The ⁹H terms of h¹² with Coulomb repulsion on a sphere: a test of Hund's first rule by pair counting

Twelve electrons occupy the 22 states of one l = 5 shell, without spin–orbit coupling. With n_λ the number of pairs of orbital angular momentum λ,
H = 100 n₀ + 24 n₁ + 26 n₂ + n₃ + 4 n₄ − 11 n₅ − 5 n₆ − 16 n₇ − 5 n₈ − 14 n₉ + 21 n₁₀,
scaled and rounded from Coulomb repulsion on a sphere's surface, less its monopole part. Bound E, the lowest of the four ⁹H terms, and compare it with the term that Hund's rules pick.

Bounds are rounded outwards (lower ones down, upper ones up), the certificate's collected terms down, and the distance to Hund's term up. Gaps and percentages come from the printed numbers.

Hund's term ¹¹H occurs once and contains the determinant with m = 5, …, −5 up and m = 5 down. That has n₀ = 1/11, n₁ = 36/11, n₂ = 5/11, n₃ = 84/11, n₄ = 9/11, n₅ = 12, n₆ = 13/11, n₇ = 180/11, n₈ = 17/11, n₉ = 228/11 and n₁₀ = 21/11, so E(¹¹H) ≈ −547.18.

Minimizing ⟨H⟩ over mean n_λ ≥ 0, under conditions that every state obeys, bounds E from below. Of the 66 pairs, spin 4 makes Y = n₁ + n₃ + n₅ + n₇ + n₉ = S(S + 1)/2 + 3·12·10/8 = 55 triplets. L = 5 fixes X = 2 n₁ + 6 n₂ + 12 n₃ + 20 n₄ + 30 n₅ + 42 n₆ + 56 n₇ + 72 n₈ + 90 n₉ + 110 n₁₀ at 30 + 12·10·30 = 3630. So E ≥ −935.0, at n₆ = 121/15, n₇ = 55 and n₈ = 44/15. The squares of the charge and spin multipoles of rank k ≤ 10 can't be negative: G_k = 12 + 2 Σ R_k n_λ ≥ 0 and G′_k = 36 + 2 (Σ_(λ odd) − 3 Σ_(λ even)) R_k n_λ ≥ 0, with the 6j symbol R_k = 11(−1)^λ{5 5 λ; 5 5 k}. The ten holes form pairs too. In a channel of w = 2λ + 1 (singlet) or 3(2λ + 1) (triplet) states, reordering the operators counts h_λ = n_λ + w(1 − 2·12/22) ≥ 0 of them, so n₀ ≥ 1/11, n₁ ≥ 9/11, n₂ ≥ 5/11, n₃ ≥ 21/11, n₄ ≥ 9/11, n₅ ≥ 3, n₆ ≥ 13/11, n₇ ≥ 45/11, n₈ ≥ 17/11, n₉ ≥ 57/11 and n₁₀ ≥ 21/11. With v particles unpaired (the seniority), the quasi-spin Casimir gives n₀ = (12 − v)(12 − v)/44. The levels divide into 1 with v = 8 and 3 with v = 10, so n₀ ≤ 4/11.

Each step imposes the violated condition that raises the bound most. Only the closest runners-up are named, and bounds come from the unrounded minima.
1. G₂ = 12 + (390 n₀ + 351 n₁ + 277 n₂ + 176 n₃ + 60 n₄ − 55 n₅ − 149 n₆ − 198 n₇ − 174 n₈ − 45 n₉ + 225 n₁₀)/195 is −52.6 there. Imposing G₂ ≥ 0 gives E ≥ −659.0, at n₄ ≈ 9.74, n₅ ≈ 26.13, n₆ ≈ 1.26 and n₉ ≈ 28.87. In its place, G₇ (which was −21) would give −839.0, G₆ (which was −28) would give −864.2 and n₁₀ ≥ 21/11 would give −877.4.
2. G₄ = 12 + (234 n₀ + 156 n₁ + 36 n₂ − 69 n₃ − 107 n₄ − 60 n₅ + 36 n₆ + 96 n₇ + 36 n₈ − 108 n₉ + 36 n₁₀)/117 is −36.6 there. Imposing G₄ ≥ 0 gives E ≥ −560.5, at n₃ ≈ 16.92, n₆ ≈ 9.27, n₇ ≈ 17.06, n₉ ≈ 21.02 and n₁₀ ≈ 1.73. In its place, n₁₀ ≥ 21/11 would give −628.6, G₅ (which was −12) would give −634.2 and n₁ ≥ 9/11 would give −644.0.
3. G₆ = 12 + (13260 n₀ + 3978 n₁ − 5066 n₂ − 5032 n₃ + 2040 n₄ + 5015 n₅ − 1271 n₆ − 4878 n₇ + 4614 n₈ − 1665 n₉ + 225 n₁₀)/6630 is −20.4 there. Imposing G₆ ≥ 0 gives E ≥ −530.0, at n₁ ≈ 5.17, n₃ ≈ 6.40, n₅ ≈ 7.82, n₆ = 11, n₇ ≈ 10.54 and n₉ ≈ 25.07. In its place, n₅ ≥ 3 would give −552.6.
4. Imposing n₀ ≥ 1/11 gives E ≥ −524.7, at n₀ = 1/11, n₁ ≈ 5.04, n₃ ≈ 6.48, n₅ ≈ 7.81, n₆ = 120/11, n₇ ≈ 10.61 and n₉ ≈ 25.06. In its place, n₁₀ ≥ 21/11 would give −527.1.
5. Imposing n₁₀ ≥ 21/11 gives E ≥ −521.8, at n₀ = 1/11, n₁ ≈ 3.24, n₃ ≈ 7.65, n₅ ≈ 10.23, n₆ = 9, n₇ ≈ 12.15, n₉ ≈ 21.74 and n₁₀ = 21/11. In its place, n₂ ≥ 5/11 would give −522.6.
6. Imposing n₂ ≥ 5/11 gives E ≥ −519.7, at n₀ = 1/11, n₁ ≈ 3.05, n₂ = 5/11, n₃ ≈ 7.28, n₅ ≈ 10.57, n₆ = 94/11, n₇ ≈ 12.38, n₉ ≈ 21.72 and n₁₀ = 21/11. In its place, n₄ ≥ 9/11 would give −521.1.
7. Imposing n₄ ≥ 9/11 gives E ≥ −519.0, at n₀ = 1/11, n₁ ≈ 3.07, n₂ = 5/11, n₃ ≈ 6.94, n₄ = 9/11, n₅ ≈ 10.31, n₆ = 85/11, n₇ ≈ 13.06, n₉ ≈ 21.63 and n₁₀ = 21/11. In its place, G₅ (which was −6.7) would give −519.4.
8. G₅ = 12 − (156 n₀ + 78 n₁ − 22 n₂ − 72 n₃ − 40 n₄ + 33 n₅ + 59 n₆ − 6 n₇ − 66 n₈ + 45 n₉ − 9 n₁₀)/78 is −5.8 there. Imposing G₅ ≥ 0 gives E ≥ −518.7, at n₀ = 1/11, n₁ ≈ 2.57, n₂ = 5/11, n₃ ≈ 8.36, n₄ = 9/11, n₅ ≈ 9.92, n₆ ≈ 5.75, n₇ ≈ 13.52, n₈ ≈ 1.98, n₉ ≈ 20.63 and n₁₀ = 21/11. In its place, n₈ ≥ 17/11 would give −518.8.
Now all 31 hold. For a certificate, subtract the conditions with rounded multipliers, collect terms, and give all 66 pairs the lowest coefficient:
H ≥ H − 12.556 G₂ − 4.978 G₄ − 1.6713 G₆ − 58.332 h₀ − 1.3946 h₁₀ − 4.5275 h₂ − 0.76052 h₄ − 0.05073 G₅ + 9.5517 (Y − 55) − 0.0015001 (X − 3630)
≥ −740.325 + 3.358 n₀ + 3.358 n₁ + 3.358 n₂ + 3.358 n₃ + 3.358 n₄ + 3.358 n₅ + 3.358 n₆ + 3.358 n₇ + 3.358 n₈ + 3.358 n₉ + 3.358 n₁₀
≥ −740.325 + 66·3.358 ≥ −518.7.

The best ⁹H vector in 30 determinants, with n_λ ≈ 0.16, 3.09, 0.89, 6.94, 1.86, 10.64, 2.73, 14.72, 3.03, 19.62, 2.33, gives E ≤ −479.3. Its excess of 39.4 over −518.7 comes from the certificate's terms (multiplier times value in the unrounded state), led by 12.556·1.41 for G₂ (45%), 4.978·1.92 for G₄ (24%), 1.6713·2.75 for G₆ (12%), 58.332·0.0663 for h₀ (10%) and 4.5275·0.440 for h₂ (5%). The linear program (7 ms) leaves a gap of 58% of 67.9, that vector's distance to ¹¹H. For O cubic in the fermion operators, O†O + OO† ≥ 0 has no three-body part. These T1 and T2 conditions (0.2 s) raise the bound to −504.7 (gap 37%).
So 42.4 ≤ E − E(¹¹H) ≤ 67.9, with the lower bound from the run with T1 and T2, whose own certificate isn't printed. The ⁹H terms obey Hund's first rule, as is proved from step 3 on.

Lower and upper bounds on the lowest term of each of these types, measured from ¹¹H:
term | how many | linear program | + T1, T2 | at most
⁹P | 1 | 28.3 | 45.3 | 95.7
⁹D | 3 | 28.3 | 44.3 | 83.5
⁹F | 3 | 28.3 | 43.5 | 71.3
⁹G | 5 | 28.4 | 42.9 | 57.0
⁹H | 4 | 28.4 | 42.4 | 67.9
⁹I | 5 | 28.4 | 42.0 | 62.2
⁹K | 4 | 28.4 | 42.2 | 64.1
⁹L | 4 | 28.4 | 42.4 | 72.0
⁹M | 3 | 28.5 | 42.7 | 72.9